Lattice gas on the hyperkagome lattice, with V₁, V₂, V₂′ and V₂″

The infinite hyperkagome lattice has sites (1,−1,−1), (2,0,−1), (−1,1,−1), (1,0,0), (0,1,0), (−1,2,0), (−1,−1,1), (0,0,1), (2,2,1), (0,−1,2), (2,1,2), (1,2,2), repeated with periods (4,0,0), (0,4,0) and (0,0,4), with metric R² = x² + y² + z². Each site has an occupation n = 0 or 1, and H = Σ V nᵢnⱼ, counting each pair once, with couplings labelled by symmetry class.

class | R² | example | pairs per site
1 | 2 | (1,0,0) to (0,1,0) | 2
2 | 6 | (2,0,−1) to (0,1,0) | 2
2′ | 6 | (1,0,0) to (−1,−1,1) | 1
2″ | 6 | (0,1,0) to (2,2,1) | 1

Bound the least energy per site E₀ at each density θ from 0 to 1/2, for (V₁, V₂, V₂′, V₂″) = (5, −1, −1, 2), (6, 1, −1, −1), (10, 1, 2, 1) and (20, 6, 1, −6).

With spatial averages θ = ⟨n⟩ and P = ⟨nᵢnⱼ⟩, the energy per site is E = 2V₁P₁ + 2V₂P₂ + V₂′P₂′ + V₂″P₂″. An inequality that holds in every state of a small cluster can be averaged over all the cluster's symmetry images. That makes it a linear constraint on these moments in any configuration, periodic or not. Below, a, b, c, … are the values on a cluster's sites, in order, and brackets give the classes of their pairs. Coexisting domains of two structures attain the chord between their points (θ, E). Kanamori's method proves a chord to be E₀ by writing E minus the chord as a sum of nonnegative terms.

For (5, −1, −1, 2), E = 10P₁ − 2P₂ − P₂′ + 2P₂″. A search of periodic cells suggests these structures, with moments (θ, P₁, P₂, P₂′, P₂″):
I: the empty lattice; (0, 0, 0, 0, 0); E = 0
II: particles only where x + 2y ≡ 0, 3 mod 4 (12-site cell, space group P4₁2₁2); (1/3, 0, 1/3, 0, 0); E = −2/3
III: vacancies only where 2x + y ≡ 2, 3 mod 4 (12-site cell, space group P4₁2₁2); (2/3, 1/3, 2/3, 1/3, 1/3); E = 7/3

On the triangle a (1,0,0), b (0,1,0), c (−1,−1,1) [ab in class 1; bc in 2; ac in 2′], the integer N = a+b−c has ⟨N⟩ = θ and ⟨N²⟩ = 3θ + 2P₁ − 2P₂ − 2P₂′, so N(N−1) ≥ 0 gives L₁ = θ + P₁ − P₂ − P₂′ ≥ 0.
Chord I–II is exact, as E + 2θ = 2L₁ + 8P₁ + P₂′ + 2P₂″ ≥ 0.
On (2,0,−1), (0,1,0) [in class 2], L₂ = ⟨b(1−a)⟩ = θ − P₂ ≥ 0.
On the equilateral triangle a (1,0,0), b (3,−1,1), c (2,1,2) [all pairs in class 2″], (a+b+c−1)(a+b+c−2) ≥ 0 gives L₃ = 1 − 3θ + 3P₂″ ≥ 0.
On (1,0,0), (0,1,0), (0,0,1) [all pairs in class 1], (a+b+c−1)(a+b+c−2) ≥ 0 gives L₄ = 1 − 3θ + 3P₁ ≥ 0.
Chord II–III is exact, as E − (9θ − 11/3) = L₁ + L₂ + (2/3)L₃ + 3L₄ ≥ 0.

So at chemical potential μ the ground state has θ = 1/3 for −2 < μ < 9. A linear program at fixed θ also bounds E₀, starting from the range that the one-site moment leaves each term alone (Fréchet's inequalities). The table gives its bound at the θ of II as larger clusters are admitted, and the gap there, relative to the 5/3 by which II beats a random arrangement with the same θ, which has E = 1.

θ | 1/3 | gap
each term alone (Fréchet) | −1 | 20%
plus L on ≤ 3 sites | −2/3 | 0

For (6, 1, −1, −1), E = 12P₁ + 2P₂ − P₂′ − P₂″. The candidates are:
I: θ = 0, E = 0
IV: particles only at (3,2,0), (0,3,2), (2,0,3), with periods (4,0,0), (0,4,0), (0,0,4) (12-site cell, space group R32); (1/4, 0, 0, 1/4, 1/4); E = −1/2
V: particles only at (0,1,−4), (2,2,−3), (0,3,−2), (2,0,−1), (3,2,0), (0,0,1), (1,2,2), (3,1,3), (1,0,4), (3,3,5), (2,1,6), (1,3,7), with periods (4,0,0), (0,4,0), (0,0,12) (36-site cell, space group P4₃2₁2); (1/3, 0, 1/9, 2/9, 1/3); E = −1/3
VI: particles only where 2x + z ≡ 0, 1 mod 4 (12-site cell, space group C222₁); (1/2, 1/6, 1/6, 1/2, 1/2); E = 4/3

On (0,1,0), (2,2,1) [in class 2″], L₅ = ⟨b(1−a)⟩ = θ − P₂″ ≥ 0.
Chord I–IV is exact, as E + 2θ = L₁ + L₅ + 11P₁ + 3P₂ ≥ 0.
On (−3,0,0), (0,1,0), (−1,−1,1) [bc in 2; ac in 2″; ab in a further class 4′, with R² = 10], (b+c−a)(b+c−a−1) ≥ 0 gives θ + P₂ − P₂″ − P₄′ ≥ 0. On the tetrahedron a (2,0,−1), b (−1,1,−1), c (1,0,0), d (0,1,0) [ac, bd, cd in 1; ad, bc in 2; ab in 4′], N = a+b+c+d has ⟨N⟩ = 4θ and ⟨N²⟩ = 4θ + 6P₁ + 4P₂ + 2P₄′, so (N−1)(N−2) ≥ 0 gives 1 − 4θ + 3P₁ + 2P₂ + P₄′ ≥ 0. Adding these two cancels P₄′ and leaves L₆ = 1 − 3θ + 3P₁ + 3P₂ − P₂″ ≥ 0.
Chord IV–V is exact, as E − (2θ − 1) = L₁ + L₆ + 8P₁ ≥ 0.
Chord V–VI is exact, as E − (10θ − 11/3) = L₁ + (8/3)L₄ + L₆ ≥ 0.
So θ = 1/4 for −2 < μ < 2 and θ = 1/3 for 2 < μ < 10. At θ = 1/3 the linear program's bound, with Fréchet's inequalities always kept, drops from −1/3 to −4/9 without L₁ and −2/3 without L₆. No other single L matters there.

For (10, 1, 2, 1), E = 20P₁ + 2P₂ + 2P₂′ + P₂″. The candidates are:
I: θ = 0, E = 0
VII: particles only where x + y − z ≡ 3 mod 4 (12-site cell, space group R32); (1/4, 0, 0, 0, 0); E = 0
II: θ = 1/3, E = 2/3
VIII: particles only where z ≡ 0 mod 2 (12-site cell, space group C222₁); (1/2, 1/6, 1/6, 1/6, 1/6); E = 25/6

Chord I–VII is exact, as E = 20P₁ + 2P₂ + 2P₂′ + P₂″ ≥ 0.
On the tetrahedron a (1,0,0), b (0,1,0), c (−1,−1,1), d (0,0,1) [ab, ad, bd, cd in 1; bc in 2; ac in 2′], N = a+b+c+d has ⟨N⟩ = 4θ and ⟨N²⟩ = 4θ + 8P₁ + 2P₂ + 2P₂′, so (N−1)(N−2) ≥ 0 gives L₇ = 1 − 4θ + 4P₁ + P₂ + P₂′ ≥ 0.
Chord VII–II is exact, as E − (8θ − 2) = 2L₇ + 12P₁ + P₂″ ≥ 0.
Chord II–VIII is exact, as E − (21θ − 19/3) = (1/3)L₃ + 4L₄ + 2L₇ ≥ 0.
So θ = 1/4 for 0 < μ < 8 and θ = 1/3 for 8 < μ < 21. At θ = 1/3 the linear program's bound drops from 2/3 to 0 without L₇. No other single L matters there.

For (20, 6, 1, −6), E = 40P₁ + 12P₂ + P₂′ − 6P₂″. The candidates are:
I: θ = 0, E = 0
IX: particles only at (0,1,0), (2,2,1), (1,−1,3), with periods (4,4,0), (4,0,4), (0,4,4) (24-site cell, space group R32); (1/8, 0, 0, 0, 1/8); E = −3/4
X: particles only at (1,3,−1), (0,1,0), (3,6,0), (2,2,1), (0,−1,2), (2,0,3), with periods (4,0,0), (0,4,4), (0,−4,8) (36-site cell, space group C222₁); (1/6, 0, 0, 1/18, 1/6); E = −17/18
IV: θ = 1/4, E = −5/4
V: θ = 1/3, E = −4/9
XI: particles only at (0,1,−8), (2,2,−7), (0,3,−6), (2,0,−5), (1,0,−4), (3,2,−4), (3,3,−3), (2,1,−2), (1,3,−1), (0,1,0), (0,0,1), (2,2,1), (1,2,2), (3,1,3), (1,0,4), (3,3,5), (2,1,6), (0,3,6), (2,0,7), (3,2,8), (0,0,9), (1,2,10), (3,1,11), (1,3,11), with periods (4,0,0), (0,4,0), (0,0,20) (60-site cell, space group P4₁2₁2); (2/5, 1/15, 2/15, 4/15, 2/5); E = 32/15
VI: θ = 1/2, E = 37/6

Chord I–IX is exact, as E + 6θ = 6L₅ + 40P₁ + 12P₂ + P₂′ ≥ 0.
On a (0,−1,−2), b (1,−1,−1), c (−2,0,−1), d (−1,1,−1), e (−1,−2,0), f (1,0,0), g (0,1,0), k (−1,−1,1), l (0,0,1), add these lines, whose means follow the arrows:
  4(a + c + e) − 3(b + d + f + g + k + l) → −6θ
  3(ab + bf + cd + dg + ek + fg + fl + gl + kl) → 27P₁
  6(af + cg + el) + 3(bl + df + gk) → 27P₂
  3(bg + dl + fk) → 9P₂′
  −5(ac + ae + ce) → −15P₂″
  3(bd + bk + dk) − 3(ag + cl + ef) → 0, in a further class 3, with R² = 8
Over 2⁹ states the least sum is −3, so L₈ = 1 − 2θ + 9P₁ + 9P₂ + 3P₂′ − 5P₂″ ≥ 0.
Chord IX–X is not proved: E − (−(14/3)θ − 4/21) = (106/21)L₅ + (4/21)L₈ + (268/7)P₁ + (72/7)P₂ + (3/7)P₂′ ≥ 0 falls 1/42 short, at moments (1/7, 0, 0, 0, 1/7) for which no structure was found.
Chord X–IV is exact, as E − (−(11/3)θ − 1/3) = (13/3)L₅ + (1/3)L₈ + 37P₁ + 9P₂ ≥ 0.
On a (0,−1,−2), b (−2,0,−1), c (−1,−2,0), d (1,0,0), e (0,1,0), f (−1,−1,1), g (0,0,1), add:
  b − (d + e + f + g) → −3θ
  cf + de + dg + eg + fg → 5P₁
  ad + be + cg + ef → 4P₂
  df → P₂′
  −(ab + bc) → −2P₂″
Over 2⁷ states the least sum is −1, so L₉ = 1 − 3θ + 5P₁ + 4P₂ + P₂′ − 2P₂″ ≥ 0.
Chord IV–V is exact, as E − ((29/3)θ − 11/3) = (4/3)L₅ + (8/3)L₆ + L₉ + 27P₁ ≥ 0.
On the sites of L₈, add:
  5(a + c + e) − 6(b + d + f + g + k + l) → −21θ
  3(ab + bf + cd + dg + ek + fg + fl + gl + kl) → 27P₁
  6(af + cg + el) + 3(bl + df + gk) → 27P₂
  3(bg + dl + fk) → 9P₂′
  −7(ac + ae + ce) → −21P₂″
  3(bd + bk + dk) − 3(ag + cl + ef) → 0, in class 3
Over 2⁹ states the least sum is −9, so L₁₀ = 3 − 7θ + 9P₁ + 9P₂ + 3P₂′ − 7P₂″ ≥ 0.
Chord V–XI is exact, as E − ((116/3)θ − 40/3) = (28/3)L₄ + (2/3)L₅ + 3L₆ + (1/3)L₁₀ ≥ 0.
On the sites of L₈, add:
  5(a + c + e) − 9(b + d + f + g + k + l) → −39θ
  6(ab + cd + ek) + 3(bf + dg + fg + fl + gl + kl) → 36P₁
  9(af + cg + el) + 3(bl + df + gk) → 36P₂
  3(bg + dl + fk) → 9P₂′
  −10(ac + ae + ce) → −30P₂″
  3(bd + bk + dk) − 3(ag + cl + ef) → 0, in class 3
Over 2⁹ states the least sum is −18, so L₁₁ = 6 − 13θ + 12P₁ + 12P₂ + 3P₂′ − 10P₂″ ≥ 0.
Chord XI–VI is exact, as E − ((121/3)θ − 14) = (28/3)L₄ + (8/3)L₆ + (1/3)L₁₁ ≥ 0.
So θ = 1/4 for −11/3 < μ < 29/3, θ = 1/3 for 29/3 < μ < 116/3 and θ = 2/5 for 116/3 < μ < 121/3. This leaves out the structures next to an unproved chord. At θ = 1/3 the linear program's bound drops from −4/9 to −2/3 without L₆. No other single L matters there.

The searches whose results were kept took 0.9 s.